36 particles with the Gaussian core exp(−4r²) in a periodic 2D cell

36 identical classical particles lie in a periodic cell of area 36, which is a square. They and their images interact by v(r) = exp(−4r²). Enclose e₀, the least value of the energy per particle e.

Bounds, including those on the frustration, are rounded outwards (lower ones down, upper ones up). Gaps come from the printed bounds.

The edges are 6, 6, and the wave exp(2πik·x) with indices (n₁ n₂) has k² = q/36, where q = n₁² + n₂². Take Ewald's split v = s + w with s = v and w = 0, as this Gaussian is narrow, and let a hat denote the Fourier transform. Then e = b + ½ Σ s(r) + ½ Σ m ŵ(k). The first sum is over a particle's partners and images, averaged over particles, and the second over k ≠ 0, with m = |Σ exp(2πik·x)|²/1296. The constant is b = [ŵ(0) − w(0)]/2 = 0. Both sums are nonnegative, so e₀ ≥ 0.

A Bravais lattice fits if its reciprocal basis has integer indices with determinant ±36. The best found are:
basis | q | first three r (partners) | ½ Σ s | e, at most
(6 0) (3 6) | 36, 45 | 1 (2), 1.118 (4), 1.803 (4) | 0.03180 | 0.03180
(6 0) (2 6) | 36, 40 | 1 (2), 1.054 (2), 1.202 (2) | 0.0331703 | 0.03318
(6 0) (1 6) | 36, 37 | 1 (2), 1.014 (2), 1.302 (2) | 0.035923 | 0.03593
(5 3) (2 −6) | 34, 40 | 0.972 (2), 1.054 (2), 1.269 (2) | 0.036252 | 0.03626
None of 304 numerical descents beats the first.

Following Delsarte and Yudin, move a function g(x) = Σ g_k cos(2πk·x)/36 from the first sum to the second. Both stay nonnegative if g lies below s summed over images and g_k ≥ −ŵ(k), and the bound rises by [g₀ − g(0)]/2. Linear programs find g, and Taylor bounds on boxes prove the inequality. Gaps are relative to the 0.0318 between b and the upper bound. The relaxed (dual) optimum can give an unused wave an impossible m ≤ −0.002, and the first with k² < 5.5 is named.
q up to | waves | lower bound | gap | violated | seconds
10 | 36 | 0.0041 | 87% | m(3 2) = −0.54 | 0.09
20 | 68 | 0.02272 | 29% | m(4 3) = −0.25 | 0.2
40 | 128 | 0.02916 | 8.3% | m(7 0) = −0.14 | 0.2
80 | 248 | 0.02963 | 6.8% | m(9 0) = −0.20 | 0.4
117 | 372 | 0.03011 | 5.3% | m(9 7) = −0.021 | 0.8
181 | 576 | 0.03013 | 5.3% | m(11 8) = −0.094 | 0.5
So 0.03013 ≤ e₀ ≤ 0.03180.

Some waves of the best certificate, with m averaged over those related by symmetry (uncertified; 0 means zero within the solvers' tolerance):
indices | number | q | k | g_k | m, relaxed | m, trial
(1 0) | 4 | 1 | 0.167 | 0.261 | 0 | 0
(1 1) | 4 | 2 | 0.236 | 0.236 | 0 | 0
(2 0) | 4 | 4 | 0.333 | 0.194 | 0 | 0
(4 3) | 8 | 25 | 0.833 | 0.0123 | 0 | 0
(5 0) | 4 | 25 | 0.833 | 0.0125 | 0 | 0
(5 1) | 8 | 26 | 0.850 | 0.0105 | 0 | 0
(5 2) | 8 | 29 | 0.898 | 0.00589 | 0 | 0
(4 4) | 4 | 32 | 0.943 | 0.0026 | 0 | 0
(5 3) | 8 | 34 | 0.972 | 0.0015 | 0 | 0
(6 0) | 4 | 36 | 1.000 | 2.2×10⁻⁵ | 0 | 0.50
(6 1) | 8 | 37 | 1.014 | 0 | 0.081 | 0
(6 2) | 8 | 40 | 1.054 | 0 | 0.22 | 0
(5 4) | 8 | 41 | 1.067 | 0 | 0.23 | 0
(6 3) | 8 | 45 | 1.118 | 0 | 0.11 | 0.50
(7 0) | 4 | 49 | 1.167 | 0 | 0.18 | 0
(5 5) | 4 | 50 | 1.179 | 0 | 0.0015 | 0
(7 1) | 8 | 50 | 1.179 | 0 | 0.030 | 0
(6 4) | 8 | 52 | 1.202 | 0.00033 | 0 | 0
(7 2) | 8 | 53 | 1.213 | 0.00036 | 0 | 0
(7 3) | 8 | 58 | 1.269 | 0.00091 | 0 | 0
Over all waves, and from unrounded values, the trial's ½ Σ (ŵ + g_k) m is 1% of the gap, and its pairs' s − g is the rest.

The infinite triangular crystal has e = 0.029597. This cell provably frustrates it, by between 0.00053 and 0.0023 per particle.